The best order of 6 unequal ions in a linear harmonic trap

6 classical particles move on the x axis: 1 of kind A (charge q = 1, trap energy 0.5x²), 1 of kind B (charge q = 2, trap energy 0.5x²), 3 of kind C (charge q = 3, trap energy 0.5x²) and 1 of kind D (charge q = 6, trap energy 0.5x²). A pair at distance r adds qq′/r. Find the order in the ground state, and enclose its energy E₀.

Bounds, including the cost of other orders, are rounded outwards (lower ones down, upper ones up), and the closest rival's energy down and its slack up. Percentages come from the printed bounds.

Clusters first. Write each trap energy as kx²/2. The k total 6, so Lagrange's identity bounds the trap energy below by Σ_pairs kk′r²/12, and each pair can be minimized alone.
pair | number | energy | best r | minimum
AB | 1 | (1/12)r² + 2/r | 2.289 | 1.3104
AC | 3 | (1/12)r² + 3/r | 2.621 | 1.7171
AD | 1 | (1/12)r² + 6/r | 3.302 | 2.7257
BC | 3 | (1/12)r² + 6/r | 3.302 | 2.7257
BD | 1 | (1/12)r² + 12/r | 4.16 | 4.3267
CC | 3 | (1/12)r² + 9/r | 3.78 | 3.5717
CD | 3 | (1/12)r² + 18/r | 4.762 | 5.6696
So E₀ ≥ 49.41. The sum of a triple's three such pair energies has the minimum (certified as below) BAC 5.980 (×3), BAD 8.542 (×1), CAC 7.193 (×3), CAD 10.229 (×3), CBC 9.722 (×3), CBD 13.363 (×3), CCC 11.955 (×1), CCD 16.163 (×3). Each pair lies in 4 triples, and dividing the total by 4 gives E₀ ≥ 52.11. The 15 clusters of 4, divided by 6, give 55.43. The 6 clusters of 5, divided by 4, give 58.03.

In a fixed order each pair energy is convex in x′ − x, so it lies above its tangent at trial positions, a constant force qq′/r². The particles then decouple. With G the net force on one from the others, minimizing kx²/2 − Gx gives E ≥ E_trial − Σ (kx − G)²/(2k) for that whole order. Take CCBACD at −3.85, −1.97, −0.53, 0.43, 1.65, 4.27. For each later particle, a row gives the distance, the pair energy and the force on that particle.
C₁ | 1.88, 4.78723, 2.546 | 3.32, 1.80723, 0.544 | 4.28, 0.70093, 0.164 | 5.5, 1.63636, 0.298 | 8.12, 2.21675, 0.273
C₂ | 1.44, 4.16667, 2.894 | 2.4, 1.25, 0.521 | 3.62, 2.48619, 0.687 | 6.24, 2.88462, 0.462
B₃ | 0.96, 2.08333, 2.17 | 2.18, 2.75229, 1.263 | 4.8, 2.5, 0.521
A₄ | 1.22, 2.45902, 2.016 | 3.84, 1.5625, 0.407
C₅ | 2.62, 6.87023, 2.622
particle | G | kx | slack
C₁ | −3.825 | −3.85 | 0.000313
C₂ | −2.018 | −1.97 | 0.00115
B₃ | −0.516 | −0.53 | 9.80×10⁻⁵
A₄ | 0.432 | 0.43 | 2.00×10⁻⁶
C₅ | 1.642 | 1.65 | 3.20×10⁻⁵
D₆ | 4.285 | 4.27 | 0.000113
The rows' pair energies sum to 11.1485 + 10.78748 + 7.33562 + 4.02152 + 6.87023, and the trap adds 20.06230. The minimum for CCBACD is therefore in [60.2239, 60.2257].

trial for CCBACD | lower | upper | gap/E₀
equal spacing 1.6 from −4, matched to the equilibrium | 21 | 65 | 73%
equilibrium rounded to 0.1 | 59.79 | 60.27 | 0.80%
equilibrium rounded to 0.01 | 60.2239 | 60.2257 | 0.0030%
equilibrium rounded to 0.001 | 60.225442 | 60.225482 | 6.6×10⁻⁵%
Measured from the final upper bound, the cluster bounds leave 18%, 13%, 8.0% and 3.6%.

The closest rival, CCABCD, taken at −3.78, −1.89, −0.67, 0.28, 1.73, 4.34, has the unbalanced forces 0.017, −0.031, 0.02, −0.007, −0.015, 0.006, so it can't go below its energy less its slack, 60.3051 − 0.0010 = 60.3041. Certifying all 60 orders (up to reflection) at their equilibria, in interval arithmetic, took 0.09 s. The table has the lowest 14 and the highest two.
rank | order | spacings | E, at least
1 | CCBACD | 1.87, 1.44, 0.96, 1.22, 2.62 | 60.225478
2 | CCABCD | 1.88, 1.22, 0.95, 1.45, 2.61 | 60.3050
3 | CCCABD | 1.86, 1.63, 1.11, 1.05, 2.43 | 60.697
4 | CCACBD | 1.88, 1.24, 1.11, 1.43, 2.42 | 60.706
5 | CBCACD | 1.70, 1.39, 1.13, 1.23, 2.62 | 60.816
6 | CBACCD | 1.71, 1.03, 1.08, 1.64, 2.61 | 61.113
7 | CCBCAD | 1.86, 1.44, 1.37, 1.11, 2.24 | 61.29
8 | CCCBAD | 1.85, 1.62, 1.36, 0.96, 2.22 | 61.38
9 | CACBCD | 1.53, 1.06, 1.36, 1.45, 2.60 | 61.68
10 | CABCCD | 1.52, 0.92, 1.33, 1.64, 2.60 | 61.95
11 | CBCCAD | 1.69, 1.38, 1.56, 1.11, 2.24 | 61.97
12 | CACCBD | 1.53, 1.06, 1.55, 1.42, 2.41 | 62.17
13 | BCCACD | 1.51, 1.61, 1.13, 1.23, 2.62 | 62.39
14 | BCACCD | 1.53, 1.23, 1.09, 1.64, 2.60 | 62.62
59 | ACDCCB | 1.01, 1.93, 1.98, 1.58, 1.46 | 73.16
60 | ACCDCB | 1.02, 1.54, 1.97, 1.98, 1.46 | 73.31
The first equilibrium's energy is at most 60.225479. So 60.225478 ≤ E₀ ≤ 60.225479, and the ground state is CCBACD. Any inequivalent order costs at least 0.079 more, about 0.13% of E₀.